A particle in a floor plan of nine rectangles

· · · A ·
· · B C ·
D E F G H
· I · · ·

The columns are 2, 2, 2, 1 and 2 wide, and the rows, from the top, 2, 4, 4 and 4 high. Bound the lowest eigenvalue λ of the continuum −∇² in the lettered region, with ψ = 0 on its walls. Where is the coarse lower bound's slack?

Bounds are rounded outwards (lower ones down, upper ones up). Gaps come from the printed bounds.

Enlarging the region lowers λ, so the enclosing 9×14 box gives λ ≥ π²(1/81 + 1/196) ≥ 0.1722. Rounding it into a disc of the same area 58 also lowers it (Faber–Krahn), so λ ≥ 2.4048²π/58 ≥ 0.3132. Along a wall-to-wall chord of length ℓ, the kinetic energy is at least π²/ℓ² per unit probability. Summed over the axis-parallel chords through a point, 1/ℓ² is 1/100 + 1/81 = 181/8100 in G; 1/81 + 1/64 = 145/5184 in E and F; 1/81 + 1/16 = 97/1296 in D and H; 1/100 + 1/9 = 109/900 in C; 1/64 + 1/9 = 73/576 in B; 1/64 + 1/4 = 17/64 in I; and no less in A. So λ ≥ 181π²/8100 ≥ 0.2205.

The inscribed 9×4 rectangle DEFGH gives λ ≤ 97π²/1296 ≤ 0.7387. A better trial state mixes the normalized ground states of three rectangles, each extended by zero: u₁ on DEFGH (9×4, level 0.7387), u₂ on BCFG (3×8, level 1.251) and u₃ on EI (2×8, level 2.622). Where they overlap, (∫uᵢuⱼ, ∫∇uᵢ·∇uⱼ) is (0.403, 0.112) for u₁u₂; (0.308, 0.0852) for u₁u₃. These are rounded to the safe side, and ψ = 10u₁ + 3u₂ + u₃ has ∫ψ² ≥ 140.34 and ∫|∇ψ|² ≤ 96.175, so λ ≤ 0.6853.

Hersch's method gives each shared edge its own number p, and adds p∫ψ² over that edge to the energy on one side and −p∫ψ² on the other, which changes nothing in total. Each rectangle then separates into intervals with these Robin coefficients at their ends (∞ at walls), and λ is at least the lowest rectangle's level. The table gives each interval's two coefficients and its ground state, with rounded constants and coordinates measured within the rectangle, and adds up the exact levels, each rounded down.

rectangle | x ends: ground state | y ends: ground state | level ≥
A | (∞, ∞): sin(πx) | (−3.05, ∞): sinh(3.05(2−y)) | 9.869 − 9.303 = 0.566
B | (∞, 0.57): sin(1.04x) | (−0.73, ∞): sinh(0.726(4−y)) | 1.074 − 0.527 = 0.547
C | (−0.57, ∞): sin(1.09(1−x)) | (−0.8, 3.05): sinh(0.798(4−y) + 0.27) | 1.184 − 0.638 = 0.546
D | (∞, −0.54): sinh(0.247x) | (∞, ∞): sin(πy/4) | −0.061 + 0.616 = 0.555
E | (0.54, −0.14): sin(0.312x + 0.52) | (1.38, ∞): sin(0.672(4−y)) | 0.097 + 0.451 = 0.548
F | (0.14, 0.23): cos(0.415x − 0.33) | (∞, 0.73): sin(0.611y) | 0.172 + 0.373 = 0.545
G | (−0.23, 0.54): cos(0.410x + 0.51) | (∞, 0.8): sin(0.620y) | 0.168 + 0.384 = 0.552
H | (−0.54, ∞): sinh(0.247(2−x)) | (∞, ∞): sin(πy/4) | −0.061 + 0.616 = 0.555
I | (∞, ∞): sin(πx/2) | (∞, −1.38): sinh(1.38y) | 2.467 − 1.905 = 0.562

Hence λ ≥ 0.545, set by F. Subdividing tightens this. Each row below uses the optimal p on its grid for the lower bound, and Rayleigh–Ritz with piecewise biquadratic functions for the upper one. Graded parts grow as 1:3:5:… from both ends.

parts per side | numbers p | functions | lower | upper | gap/upper | time
1 | 9 | 19 | 0.549 | 0.628 | 13% | 7 ms
2 equal | 54 | 109 | 0.570 | 0.616 | 7.5% | 20 ms
4 equal | 252 | 505 | 0.587 | 0.610 | 3.8% | 40 ms
8 equal | 1080 | 2161 | 0.597 | 0.608 | 1.8% | 0.1 s
8 graded | 1080 | 2161 | 0.6019 | 0.6066 | 0.77% | 0.1 s
16 graded | 4464 | 8929 | 0.6050 | 0.6064 | 0.23% | 0.7 s

The certificate's 0.545 closes 79% of the gap between Faber–Krahn's 0.3132 and the upper bound 0.6064.

With undivided rectangles, the best p makes all 9 levels equal, and their Lagrange multipliers act as probabilities. On the best trial state the 9 inequalities have a total slack of 0.6064 − 0.549 ≈ 0.057. The shares, uncertified, are:

rectangle | multiplier | trial probability | slack
F | 43.3% | 44.8% | 42.7%
E | 27.2% | 26.2% | 31.2%
G | 13.0% | 14.4% | 15.2%
H | 5.4% | 5.9% | 3.6%
D | 4.0% | 4.1% | 1.1%
B | 5.0% | 3.4% | 3.3%
C | 1.3% | 0.9% | 1.4%
I | 0.8% | 0.3% | 1.5%
A | <0.1% | <0.1% | <0.1%